Magnetization curves of an Ising model on the breathing pyrochlore lattice, with J₁, J₂, J₄ and J₄′

The infinite breathing pyrochlore lattice has sites (0,0,0), (2,2,0), (2,0,2), (0,2,2), repeated with periods (5,5,0), (5,0,5) and (0,5,5), with metric R² = x² + y² + z². Each site has a spin σ = ±1, and H = Σ J σᵢσⱼ, counting each pair once, with couplings labelled by symmetry class.

class | R² | example | pairs per site
1 | 8 | (0,0,0) to (2,2,0) | 3/2
2 | 18 | (−3,−3,0) to (0,0,0) | 3/2
4 | 50 | (0,0,0) to (−5,5,0) | 3
4′ | 50 | (0,0,0) to (5,5,0) | 3

Bound the least energy per site E₀ at each magnetization M from 0 to 1, for (J₁, J₂, J₄, J₄′) = (6, 6, 1, 1), (4, −1, 1, 1), (20, −9, −3, −3), (−6, 3, 1, −1) and (8, 5, 1, 2).

With spatial averages M = ⟨σ⟩ and C = ⟨σᵢσⱼ⟩, the energy per site is E = (3/2)J₁C₁ + (3/2)J₂C₂ + 3J₄C₄ + 3J₄′C₄′. An inequality that holds in every state of a small cluster can be averaged over all the cluster's symmetry images. That makes it a linear constraint on these moments in any configuration, periodic or not. Below, a, b, c, … are the values on a cluster's sites, in order, and brackets give the classes of their pairs. Coexisting domains of two structures attain the chord between their points (M, E). Kanamori's method proves a chord to be E₀ by writing E minus the chord as a sum of nonnegative terms.

For (6, 6, 1, 1), E = 9C₁ + 9C₂ + 3C₄ + 3C₄′. A search of periodic cells suggests these structures, with moments (M, C₁, C₂, C₄, C₄′):
I: σ = −1 only where 2x + y ≡ 0, 6, 7, 9 mod 10 (8-site cell); (0, −1/3, −1/3, −1/3, −1/3); E = −8
II: σ = −1 only at (2,5,−3), (0,0,0), (5,−3,2), (−3,2,5), with periods (10,0,0), (0,10,0), (0,0,10) (16-site cell); (1/2, 0, 0, 0, 0); E = 0
III: σ = +1 everywhere; (1, 1, 1, 1, 1); E = 24

On the regular tetrahedron a (0,−3,−3), b (−3,0,−3), c (−3,−3,0), d (0,0,0) [all pairs in class 2], ⟨(a+b+c+d−1)²⟩ = 5 − 8M + 12C₂ ≥ 1, as the sum is odd, so L₁ = 1 − 2M + 3C₂ ≥ 0.
On the regular tetrahedron a (0,0,0), b (2,2,0), c (2,0,2), d (0,2,2) [all pairs in class 1], ⟨(a+b+c+d−1)²⟩ = 5 − 8M + 12C₁ ≥ 1, so L₂ = 1 − 2M + 3C₁ ≥ 0.
On the regular tetrahedron a (0,0,0), b (−5,5,0), c (−5,0,5), d (0,5,5) [ab, ac, bc in class 4; ad, bd, cd in 4′], ⟨(a+b+c+d−1)²⟩ = 5 − 8M + 6C₄ + 6C₄′ ≥ 1, so L₃ = 2 − 4M + 3C₄ + 3C₄′ ≥ 0.
Chord I–II is exact, as E − (16M − 8) = 3L₁ + 3L₂ + L₃ ≥ 0.
On (0,0,0), (5,5,0) [in class 4′], L₄ = ⟨(1−a)(1−b)⟩ = 1 − 2M + C₄′ ≥ 0.
On (0,0,0), (−5,5,0) [in class 4], L₅ = ⟨(1−a)(1−b)⟩ = 1 − 2M + C₄ ≥ 0.
On (−3,−3,0), (0,0,0) [in class 2], L₆ = ⟨(1−a)(1−b)⟩ = 1 − 2M + C₂ ≥ 0.
On (0,0,0), (2,2,0) [in class 1], L₇ = ⟨(1−a)(1−b)⟩ = 1 − 2M + C₁ ≥ 0.
Chord II–III is exact, as E − (48M − 24) = 3L₄ + 3L₅ + 9L₆ + 9L₇ ≥ 0.

So in a field, with energy E − hM, M = 0 for 0 < h < 16, M = 1/2 for 16 < h < 48 and M = 1 for h > 48. A linear program at fixed M also bounds E₀, starting from the range that the one-site moment leaves each term alone (Fréchet's inequalities). The table gives its bound at the M of I and II as larger clusters are admitted, and the worst gap there, relative to the 8 by which I beats a random arrangement with the same M, which has E = 0.

M | 0 | 1/2 | gap
each term alone (Fréchet) | −24 | 0 | 200%
plus L on ≤ 4 sites | −8 | 0 | 0

For (4, −1, 1, 1), E = 6C₁ − (3/2)C₂ + 3C₄ + 3C₄′. The candidates are:
IV: σ = −1 only where y ≡ 0, 7 mod 10 (8-site cell); (0, −1/3, 1, −1/3, −1/3); E = −11/2
V: σ = −1 only at (0,−3,−3), (−3,0,−3), (−3,−3,0), (0,0,0), with periods (10,0,0), (0,10,0), (0,0,10) (16-site cell); (1/2, 0, 1, 0, 0); E = −3/2
III: M = 1, E = 21/2

Chord IV–V is exact, as E − (8M − 11/2) = 2L₂ + L₃ + (3/2)(1 − C₂) ≥ 0.
Chord V–III is exact, as E − (24M − 27/2) = 3L₄ + 3L₅ + 6L₇ + (3/2)(1 − C₂) ≥ 0.
So M = 0 for 0 < h < 8, M = 1/2 for 8 < h < 24 and M = 1 for h > 24. At M = 0 the linear program's bound, with Fréchet's inequalities always kept, drops from −11/2 to −19/2 without L₂ and −19/2 without L₃. No other single L matters there.

For (20, −9, −3, −3), E = 30C₁ − (27/2)C₂ − 9C₄ − 9C₄′. The candidates are:
VI: σ = −1 only where z ≡ 0 mod 5 (4-site cell); (0, −1/3, −1/3, 1, 1); E = −47/2
VII: σ = −1 only where x − z ≡ 3 mod 5 (4-site cell); (1/2, 0, 0, 1, 1); E = −18
III: M = 1, E = −3/2

On (−3,−3,0), (0,0,0), (2,2,0) [bc in 1; ab in 2; ac in 4′], (b+c−a)² ≥ 1 gives L₈ = 1 + C₁ − C₂ − C₄′ ≥ 0.
On a (−5,2,−3), b (−5,5,0), c (0,0,0), d (0,2,2) [cd in 1; ab in 2; bc, da in 4], one of a = b, b = c, c ≠ d, d = a must fail. Their failure rates obey (1 − C₂)/2 + 2(1 − C₄)/2 + (1 + C₁)/2 ≥ 1, or L₉ = 2 + C₁ − C₂ − 2C₄ ≥ 0.
Chord VI–VII is exact, as E − (11M − 47/2) = (11/2)L₂ + 9L₈ + (9/2)L₉ ≥ 0.
Chord VII–III is exact, as E − (33M − 69/2) = (33/2)L₇ + 9L₈ + (9/2)L₉ ≥ 0.
So M = 0 for 0 < h < 11, M = 1/2 for 11 < h < 33 and M = 1 for h > 33. At M = 0 the linear program's bound drops from −47/2 to −69/2 without L₂, −71/2 without L₈ and −59/2 without L₉. No other single L matters there.

For (−6, 3, 1, −1), E = −9C₁ + (9/2)C₂ + 3C₄ − 3C₄′. The candidates are:
VIII: σ = −1 only where y ≡ 0 mod 2 (8-site cell); (0, 1, −1/3, −1/3, −1/3); E = −21/2
IX: σ = −1 only at (0,0,0), (2,2,0), (2,0,2), (0,2,2), with periods (10,0,0), (0,10,0), (0,0,10) (16-site cell); (1/2, 1, 0, 0, 0); E = −9
III: M = 1, E = −9/2

On the sites of L₈, (a+b−c)² ≥ 1 gives L₁₀ = 1 − C₁ + C₂ − C₄′ ≥ 0.
On a (−5,−3,2), b (−3,−3,0), c (0,0,0), d (0,2,2) [ab, cd in 1; bc in 2; da in 4], one of a = b, b = c, c = d, d ≠ a must fail. Their failure rates obey 2(1 − C₁)/2 + (1 − C₂)/2 + (1 + C₄)/2 ≥ 1, or L₁₁ = 2 − 2C₁ − C₂ + C₄ ≥ 0.
Chord VIII–IX is exact, as E − (3M − 21/2) = (3/4)L₃ + (21/4)L₁₀ + (3/4)L₁₁ + (9/4)(1 − C₁) ≥ 0.
Chord IX–III is exact, as E − (9M − 27/2) = 3L₅ + (3/2)L₆ + 3L₁₀ + 6(1 − C₁) ≥ 0.
So M = 0 for 0 < h < 3, M = 1/2 for 3 < h < 9 and M = 1 for h > 9. At M = 0 the linear program's bound drops from −21/2 to −29/2 without L₁₀ and −23/2 without L₁₁. No other single L matters there.

For (8, 5, 1, 2), E = 12C₁ + (15/2)C₂ + 3C₄ + 6C₄′. The candidates are:
I: M = 0, E = −19/2
X: σ = −1 only at (0,2,−8), (−5,2,−3), (2,5,−3), (−3,−3,0), (7,−3,0), (0,0,0), (−8,2,0), (0,10,0), (0,2,2), (−3,5,2), (2,−3,5), (0,−3,7), (7,0,7), (5,2,7), (7,−3,10), (5,5,10), (2,0,12), (0,5,15), with periods (5,10,−5), (−5,10,5), (15,0,15) (48-site cell); (1/4, −1/6, −1/6, 1/9, −7/18); E = −21/4
XI: σ = −1 only at (2,2,−10), (0,2,−8), (5,0,−5), (−5,2,−3), (2,5,−3), (−3,−3,0), (7,−3,0), (0,0,0), (12,0,2), (−10,2,2), (0,2,2), (−3,5,2), (2,−3,5), (−5,0,5), (10,5,5), (7,0,7), (5,2,7), (7,−3,10), (5,5,10), (2,0,12), with periods (0,10,0), (20,5,−5), (15,0,15) (60-site cell); (1/3, −1/9, −1/9, 1/45, −11/45); E = −107/30
II: M = 1/2, E = 0
III: M = 1, E = 57/2

On a (0,−5,−5), b (5,0,−5), c (5,−5,0), d (0,0,0), e (10,0,0), f (5,5,0), g (5,0,5), k (10,5,5), add these lines, whose means follow the arrows:
  −(a + b + c + d + e + f + g + k) → −8M
  bc + bd + cd + ef + eg + fg → 6C₄
  ab + ac + ad + be + bf + ce + cg + df + dg + ek + fk + gk → 12C₄′
Over 2⁸ states the least sum is −6, so L₁₂ = 3 − 4M + 3C₄ + 6C₄′ ≥ 0.
Chord I–X is exact, as E − (17M − 19/2) = (5/2)L₁ + 4L₂ + L₁₂ ≥ 0.
Chord X–XI is not proved: E − ((101/5)M − 317/30) = (5/2)L₁ + 4L₂ + (8/15)L₃ + (8/5)L₄ + (7/15)L₁₂ ≥ 0 falls 4/15 short, at moments (1/3, −1/9, −1/9, 1/9, −1/3) for which no structure was found.
Chord XI–II is not proved: E − ((107/5)M − 329/30) = (5/2)L₁ + 4L₂ + (11/15)L₃ + (11/5)L₄ + (4/15)L₁₂ ≥ 0 falls 4/15 short, at moments (1/3, −1/9, −1/9, 1/9, −1/3) for which no structure was found.
Chord II–III is exact, as E − (57M − 57/2) = 6L₄ + 3L₅ + (15/2)L₆ + 12L₇ ≥ 0.
So M = 0 for 0 < h < 17 and M = 1 for h > 57. This leaves out the structures next to an unproved chord. At M = 0 the linear program's bound drops from −19/2 to −29/2 without L₁, −35/2 without L₂ and −23/2 without L₁₂. No other single L matters there.

The searches whose results were kept took 0.8 s.